Error bounds on the electric field gradient at N1 in NH₂CHCHCHCHCHO

C₅H₇NO is the planar all-trans zigzag NH₂–CH–CH–CH–CH–CH–O, numbered 1 to 7 in that order. Its chain bonds lie in the yz plane at ±30° to +y, with the even atoms towards +z, and all its angles are 120°. It has N1–C2 = 1.36, C2–C3 = 1.37, C3–C4 = 1.44, C4–C5 = 1.37, C5–C6 = 1.46, C6–O7 = 1.22, N–H = 1.01 and C–H = 1.09 Å. Ĥ is the Coulomb Hamiltonian of 8 π electrons (44 more are frozen) in 7 orbitals: π₁² π₂² π₃² π₄² of Hartree–Fock (RHF) in cc-pVDZ, and the 3 virtual π combinations closest to the STO-3G space. Its rounded integrals define a finite-basis problem, not the continuum one. Energies are in mEh, with totals counted from E(RHF) = −322.706 Eh. The Fock levels are π₁ −530 (49% on N1), π₂ −507 (46% on O7), π₃ −411 (32% on C4), π₄ −279, π₅ 169 (28% on C4), π₆ 308 (29% on C6) and π₇ 408 (27% each on C4 and C5). Percentages are uncertified weights of orbitals on atoms and, below, of vectors in excitations i → a of the RHF determinant (only the largest are listed).

ψ is the lowest of 490 ¹A′ states (in Cs), and A is the electric field gradient at N1, Σq(3x² − r²)/r⁵ over all other charges q, about that nucleus (in a.u.). Operators are projected on these states. Enclose ⟨A⟩ in ψ from the means E, a and standard deviations σ, Δ of Ĥ, A in trial states φ: the normalized Møller–Plesset wavefunctions through a given order. A sharp floor under the second level may be used. Bounds are rounded outwards. Widths are taken from the printed bounds; other table entries, intermediate steps and diagnostics use unrounded values.

As an exception, ratios quoted in the text come from the printed numbers. Bounds on sin θ are rounded up, and the worst-case cos θ down.

The one-electron matrix of A has the rounded eigenvalues −2.155, 0.0004, 0.001 (×2), 0.003, 0.008, 0.02, and the nuclei and frozen electrons add 2.353. Filling the unrounded ones from either end with 4 pairs gives A₋ = −1.96 ≤ A ≤ A₊ = 2.42. Shell by shell, RHF gives 2.3531 (nuclei and frozen electrons) − 2×0.9325 (π₁) − 2×0.1363 (π₂) − 2×0.3596 (π₃) − 2×0.3334 (π₄) ≈ −1.170. The determinant's Δ² = 2×0.427² (π₁ → π₅) + 2×0.384² (π₁ → π₆) + 2×0.263² (π₃ → π₅) + 2×0.251² (π₄ → π₅) + 2×0.237² (π₃ → π₆) + 2×0.227² (π₄ → π₆) + … ≈ 1.17², and its σ² = 239² is 6.4% π₂² → π₅ π₆, 5.3% π₃² → π₅² and 5.2% π₄² → π₅². The second ¹A′ level (84% π₄ → π₅), rounded down, is β = 211. A verified Cholesky factorization of Ĥ − β plus a rank-one term proves that only ψ lies below it (this step needs the whole matrix, and is not timed below).

Write ψ = φ cos θ + χ sin θ, with χ ⊥ φ. Any admixture of levels above β adds to the spread of φ's energy, so (Temple, Eckart) tan θ ≤ σ/(β − E), which for order 1 is 102.2/(211 + 55.6): at worst, sin θ = 0.359 and cos θ = 0.9333. If B ⪰ 0 has mean b in φ, Cauchy–Schwarz gives ⟨B⟩ ≥ ⟨ψ|B|φ⟩²/b ≥ (b cos θ − Δ sin θ)²/b for a positive bracket (Weinhold). Here a = −1.173 and Δ = 1.126. For B = A + 1.96 the bracket is 0.787×0.9333 − 1.126×0.359 = 0.330, so ⟨A⟩ ≥ −1.96 + 0.330²/0.787 ≈ −1.9. For B = 2.42 − A the bracket is 3.593×0.9333 − 1.126×0.359 = 2.949, so ⟨A⟩ ≤ 2.42 − 2.949²/3.593 ≈ 0.00.

The same steps for each trial state, with the milliseconds taken to find it, give:
φ | dimension | ms | E | σ | a | Δ | sin θ ≤ | lower | upper
RHF | 1 | <0.1 | 0.0 | 239 | −1.170 | 1.17 | 0.749 | A₋ | 1.79
order 1 | 91 | 0.4 | −55.6 | 102 | −1.173 | 1.13 | 0.359 | −1.82 | 0.00
order 2 | 420 | 0.6 | −66.6 | 54.8 | −1.175 | 1.12 | 0.194 | −1.58 | −0.62
order 3 | 490 | 0.8 | −69.7 | 31.8 | −1.187 | 1.11 | 0.113 | −1.43 | −0.89
order 4 | 490 | 1 | −70.6 | 18.6 | −1.198 | 1.11 | 0.0659 | −1.35 | −1.03
order 6 | 490 | 1 | −71.0 | 6.06 | −1.211 | 1.10 | 0.0215 | −1.258 | −1.162
order 8 | 490 | 2 | −71.1 | 1.80 | −1.215 | 1.10 | 0.00639 | −1.229 | −1.200

The RHF value, −1.1705, is first excluded by order 8, and that proves that correlation in this space lowers ⟨A⟩ by 0.029 to 0.059 a.u. ⟨A⟩ is negative, as order 2 is the first to prove. The width at order 8 is 64% of 0.0450, the distance from RHF's −1.1705 to the uncertified true −1.2155.

Diagonalization (uncertified) gives E₀ = −71.08 and ⟨A⟩ = −1.2155, and locates the slack. For some of the trial states, the table compares the bound on sin θ that an exact E₀ would allow with the true value, and then shows what the error χ is made of and how much it changes ⟨A⟩:
φ | E − E₀ | Eckart's √((E − E₀)/(β − E₀)) | true sin θ | χ | unsigned cosine of χ and (A − a)φ | linear term, sin 2θ ⟨χ, Aφ⟩ | ⟨A⟩ − a
order 1 | 15 | 0.24 | 0.17 | 61% doubles | 0.099 | −0.037 | −0.043
order 2 | 4.5 | 0.13 | 0.096 | 45% doubles | 0.18 | −0.039 | −0.041
order 3 | 1.4 | 0.071 | 0.053 | 39% doubles | 0.24 | −0.028 | −0.028
order 4 | 0.44 | 0.040 | 0.029 | 39% doubles | 0.27 | −0.017 | −0.017
order 6 | 0.040 | 0.012 | 0.0078 | 42% doubles | 0.26 | −0.0045 | −0.0045

At order 2, the bound on sin θ is 2.0 times the truth: it allows for an error only 282 above E₀, while the root-mean-square excitation is 573.

With order 8's sin θ ≤ 0.00639, other observables are bounded too:
observable | range | RHF | a | Δ | lower | upper
dipole moment μ_y, Σqy over all charges q, about the centre of nuclear charge (in D) | [−87, 52] | −7.78 | −6.09 | 7.74 | −6.19 | −5.98
electron repulsion, Σ1/r_ij over pairs of the 8 active electrons (in Eh) | [5.8, 9.13] | 6.0706 | 5.9504 | 0.183 | 5.9480 | 5.9529

Varying C5–C6, with new orbitals, order 8 gives:
C5–C6 | β − E | σ | sin θ ≤ | range | a | Δ | lower | upper
1.30 Å | 265 | 2.05 | 0.00772 | [−1.96, 2.43] | −1.198 | 1.11 | −1.215 | −1.180
1.46 Å | 282 | 1.80 | 0.00639 | [−1.96, 2.42] | −1.215 | 1.10 | −1.229 | −1.200
1.60 Å | 294 | 1.69 | 0.00574 | [−1.95, 2.42] | −1.225 | 1.09 | −1.238 | −1.212
1.80 Å | 310 | 1.61 | 0.00522 | [−1.95, 2.41] | −1.235 | 1.08 | −1.247 | −1.223